First hole band in a continuum model of alternately twisted trilayer WS₂ at 1.5°

Take a moiré period of 12.1 nm and a mass of 0.4 mₑ, rounded so that a wave p = (h, j), in reciprocal vectors 60° apart, costs 34|p|² = 34(h² + hj + j²) meV. Summing over g = (1, 0), (−1, 1), (0, −1), and with illustrative couplings, one valley's holes see −10 Σ cos(g·r + 145°) in layer 1, −20 Σ cos(g·r − 145°) in layer 2 and −10 Σ cos(g·r + 145°) in layer 3. Tunnelling out of layer 2 multiplies by −9 Σ exp(iq·r), over q = (−1/3, −1/3), (2/3, −1/3), (−1/3, 2/3). Bloch vector k has p = k + G + K in layers 1 and 3 and k + G − K in layer 2, with K = (1/3, 1/3). G is any reciprocal vector. With bands E₁(k) ≤ E₂(k) ≤ …, bound the first one's width W and the gap Δ = min E₂ − max E₁, and test whether the band is topological.

Bounds not marked as approximate are rounded outwards (lower ones down, upper ones up), scaled squared distances up and margins down. Percentages and bounds on W and Δ come from the printed numbers.

The potential is at least −54.4 and the tunnelling at most 38.2 in norm, so H ≥ 34|p|² − 92.6. Using that on the waves beyond a cutoff, in the Schur complement, gives a lower matrix to set against Ritz's. At Γ and ±K, combine each wave with its turns by 120°, which takes (1, 0) to (−1, 1), and by 240°, weighted by 1, ωᵐ and ω²ᵐ, with ω = exp(2πi/3). H conserves this rotation index m, and the waves with |p|² ≤ 1/3 give these small matrices:

k | m | layer: diagonal entry | size of coupling | lowest level ≤ | with more waves
Γ | 0 | 1: 34/3 − 10 cos 145° ≈ 19.52; 2: 34/3 − 20 cos 145° ≈ 27.72; 3: 34/3 − 10 cos 145° ≈ 19.52 | 18, 18 | −2.16 | [−3.86, −3.85]
Γ | 1 | 1: 34/3 − 10 cos 265° ≈ 12.20; 2: 34/3 − 20 cos 265° ≈ 13.08; 3: 34/3 − 10 cos 265° ≈ 12.20 | 9, 9 | −0.09 | [−5.76, −5.75]
Γ | 2 | 1: 34/3 − 10 cos 25° ≈ 2.27; 2: 34/3 − 20 cos 25° ≈ −6.79; 3: 34/3 − 10 cos 25° ≈ 2.27 | 9, 9 | −15.77 | [−20.12, −20.11]
K | 0 | 1: 34/3 − 10 cos 145° ≈ 19.52; 2: 0; 3: 34/3 − 10 cos 145° ≈ 19.52 | 9√3, 9√3 | −14.34 | [−22.23, −22.22]
K | 1 | 1: 34/3 − 10 cos 25° ≈ 2.2703; 3: 34/3 − 10 cos 25° ≈ 2.2703 | 0 | 2.28 | [−5.85, −5.84]
K | 2 | 1: 34/3 − 10 cos 265° ≈ 12.205; 3: 34/3 − 10 cos 265° ≈ 12.205 | 0 | 12.21 | [−0.61, −0.60]
−K | 0 | 1: 0; 2: 34/3 − 20 cos 145° ≈ 27.72; 3: 0 | 9√3, 9√3 | −12.18 | [−14.83, −14.82]
−K | 1 | 2: 34/3 − 20 cos 25° ≈ −6.79 | – | −6.79 | [−19.11, −19.10]
−K | 2 | 2: 34/3 − 20 cos 265° ≈ 13.08 | – | 13.08 | [0.08, 0.09]

In the whole zone |k| ≤ 1/√3, and one lower matrix serves for all levels below −4 if the omitted waves lie higher:

waves | omitted waves at least | upper − lower for E₁ and E₂ at the corners
36 | 34(√(13/3) − 1/√3)² − 92.6 ≈ −16 | no bound
63 | 34(√(19/3) − 1/√3)² − 92.6 ≈ 35 | up to about 0.36
108 | 34(√(31/3) − 1/√3)² − 92.6 ≈ 144 | up to about 0.0021

The rotations and a mirror with complex conjugation leave 1/6 of the zone, a triangle with corners Γ = (0, 0), K′ = (2/3, −1/3) and K = (1/3, 1/3) (K′ is equivalent to −K). Cut it into cells, and let μ ≤ E₁ be the lower matrix's least eigenvalue. For any point c, μ − 34|k − c|² is concave in k, so its least value at the corners bounds the whole cell. With rounded entries, four triangles give E₁ ≥ −23.46:

corners | μ there | c | 34 × squared distance to c | least difference
Γ, (1/3, −1/6), (1/6, 1/6) | −20.12, −20.08, −21.12 | (0.16, 0.06) | 1.32, 1.44, 0.42 | −21.54
(1/6, 1/6), (1/3, −1/6), K | −21.12, −20.08, −22.23 | (0.33, 0.15) | 0.83, 3.38, 1.17 | −23.46
(1/3, −1/6), (1/2, 0), K | −20.08, −20.96, −22.23 | (0.33, 0.15) | 3.38, 0.89, 1.17 | −23.46
(1/3, −1/6), K′, (1/2, 0) | −20.08, −19.11, −20.96 | (0.44, −0.06) | 1.17, 2.19, 0.37 | −21.33

From above, freeze each cell's lowest state at its centre. Its energy is convex in k, so the corners prove E₁ ≤ −17.45:

corners | frozen state's energy there
Γ, (1/3, −1/6), (1/6, 1/6) | −18.99, −19.23, −19.90
(1/6, 1/6), (1/3, −1/6), K | −20.91, −17.58, −20.68
(1/3, −1/6), (1/2, 0), K | −17.45, −20.75, −20.81
(1/3, −1/6), K′, (1/2, 0) | −19.03, −17.79, −19.74

E₂ is bounded from below like E₁, after adding to the lower matrix a large multiple of the projector on the centre's lowest state, which has rank one. Conversely, E₁ ≤ −22.2250 at K, E₁ ≥ −19.1027 at −K and E₂ ≤ −14.8224 at −K, so Δ ≤ 4.2803 and W ≥ 3.1223. The slack is the distance to that, as a share of it. Now bisect the worst cell repeatedly, each half keeping its parent's bound if that is better. Here the corner values and distances aren't rounded.

triangles, at most | min E₁ ≥ | max E₁ ≤ | min E₂ ≥ | W ≤ | slack | time
4 | −23.42 | −17.45 | −15.16 | 5.97 | 91% | 0.3 s
16 | −22.236 | −19.032 | −14.823 | 3.204 | 2.6% | 1.2 s
64 | −22.2260 | −19.1018 | −14.8229 | 3.1242 | 0.061% | 3.2 s

So 3.1223 ≤ W ≤ 3.1242 and 4.2789 ≤ Δ ≤ 4.2803 meV. The band is isolated, with Δ/W ≥ 1.3, and has m = 2, 0 and 1 at Γ, K and −K. Up to sign, their sum is the Chern number modulo 3, so that is a multiple of 3, perhaps zero.

As the bias (half of which is added to layer 1, and half taken from the last layer) varies from its 0 meV, these are the lowest state's m and the least margin by which it lies below the next:

bias | Γ | K | −K
0 | 2, by 14 | 0, by 16 | 1, by 4.2
5 | 2, by 14 | 0, by 15 | 1, by 3.8
15 | 2, by 12 | 0, by 11 | 1, by 1.2
40 | 2, by 8.7 | 0, by 1.4 | 0, by 8.6
80 | 2, by 10 | 1, by 9.4 | 0, by 24

So bands 1 and 2 touch at −K between 15 and 40, and at K between 40 and 80.